Replacing the long-range repulsion in isoxazole by a short-range lower bound

The molecule is C₃H₃NO, with the SMILES c1cnoc1. Its five heavy atoms, numbered in that order, have one π orbital each, and the five bonds are 1–2–3–4–5 and 1–5. The Hamiltonian is H = −t Σ hᵢⱼ + Σ εᵢnᵢ + U Σ nᵢ↑nᵢ↓ + Σ Vᵢⱼ(nᵢ − zᵢ)(nⱼ − zⱼ), where hᵢⱼ = Σσ (c†ᵢσ cⱼσ + h.c.) hops along a bond. Here t = 2.4 eV and U = 8 eV. The site energy εᵢ is −2 eV on nitrogen 3, −10 eV on oxygen 4, and 0 elsewhere. The core charge zᵢ is 2 on atom 4, and 1 elsewhere. The geometry is idealized as flat, with bonds of 1.4 Å and regular rings. The last sum has each pair of atoms once. At r Å apart, Vᵢⱼ is the screened form U/(2√(1 + 0.6117r²)) rounded to 0.01 eV, which at the shortest distances gives 2.70 eV at 1.40 Å and 1.97 eV at 2.265 Å.

E₀ is the lowest energy of this finite Pariser–Parr–Pople model with six π electrons. How much of the repulsion can a short-range model keep, while staying below it as an operator?

Bounds are rounded outwards (lower ones down, upper ones up), and the uniform repulsion W is rounded down. Errors come from the printed numbers, and those marked ≤ are rounded up.

Up to one-body terms the repulsion is ½Σᵢⱼ Vᵢⱼnᵢnⱼ, with Vᵢᵢ = U. Its rows are:
atom 1: 8.00, 2.70, 1.97, 1.97, 2.70
atom 2: 2.70, 8.00, 2.70, 1.97, 1.97
atom 3: 1.97, 2.70, 8.00, 2.70, 1.97
atom 4: 1.97, 1.97, 2.70, 8.00, 2.70
atom 5: 2.70, 1.97, 1.97, 2.70, 8.00

Put xᵢ = nᵢ − ρᵢ, with ρ = (1.07, 0.97, 1.21, 1.75, 1) rounded from the density of H's numerical ground state and adjusted so that Σxᵢ = 0; all eigenvalues below are on such neutral vectors. If V − W is positive semidefinite on them, dropping ½x·(V − W)x can only lower the energy. This is Onsager's argument, and it leaves the repulsion W and a one-body potential. The simpler model's ground state, tried in the full H, also gives an upper bound. A uniform on-site W can be as large as V's least eigenvalue, 4.849 eV. With W = 4.84 eV, the dropped term's mean in H's numerical ground state is spread over V's eigenvectors as follows.

eigenvalue v | ⟨x²⟩ along it | ½(v − 4.84)⟨x²⟩
4.849 (2 modes together) | 1.0329 | 0.005
6.481 (2 modes together) | 0.5172 | 0.424

A small semidefinite program then chooses, for each of two ranges, a W that is positive semidefinite on neutral vectors and makes that mean nearly least, and V − W ⪰ 0 is checked exactly after rounding. The table has each entry where some W isn't 0.

atom or pair | V | W on-site | W up to one bond
1 | 8.00 | 4.75 | 6.03
2 | 8.00 | 4.76 | 6.03
3 | 8.00 | 5.02 | 6.03
4 | 8.00 | 4.60 | 6.03
5 | 8.00 | 5.02 | 6.03
1–2 | 2.70 | 0 | 0.73
1–5 | 2.70 | 0 | 0.73
2–3 | 2.70 | 0 | 0.73
3–4 | 2.70 | 0 | 0.73
4–5 | 2.70 | 0 | 0.73

Each interacting model's energy is certified by Cholesky factorization in every spin sector, in about 0.01 s. The best determinant found gives −21.9077 eV, which is 0.8720 eV above the last row's upper bound. Errors are measured from that bound, as shares of this correlation energy.

W | largest eigenvalue of V − W | dropped term's mean in H's state | Σ⟨nᵢ↑nᵢ↓⟩ in the simpler model | E₀ ≥ | E₀ ≤ | lower bound's error
none (Hartree) | 6.48 | 4.180 | 1.85 | −27.9929 | −21.6781 | 598%
uniform on-site | 1.64 | 0.429 | 1.61 | −23.2305 | −22.7564 | 52%
on-site | 1.77 | 0.424 | 1.61 | −23.2252 | −22.7565 | 51%
up to one bond | 0.00 | 0.000 | 1.58 | −22.7798 | −22.7797 | ≤0.02%
all of V | 0.00 | 0.000 | 1.58 | −22.7798 | −22.7797 | –

Cutting V off in the fluctuations x, while keeping the one-body potential, isn't safe. Taking U alone or U and the bonds' Vᵢⱼ as W leaves least eigenvalues of −3.15 and −3.19 eV in V − W, and gives energies of about −20.990 and −22.659 eV, both above E₀.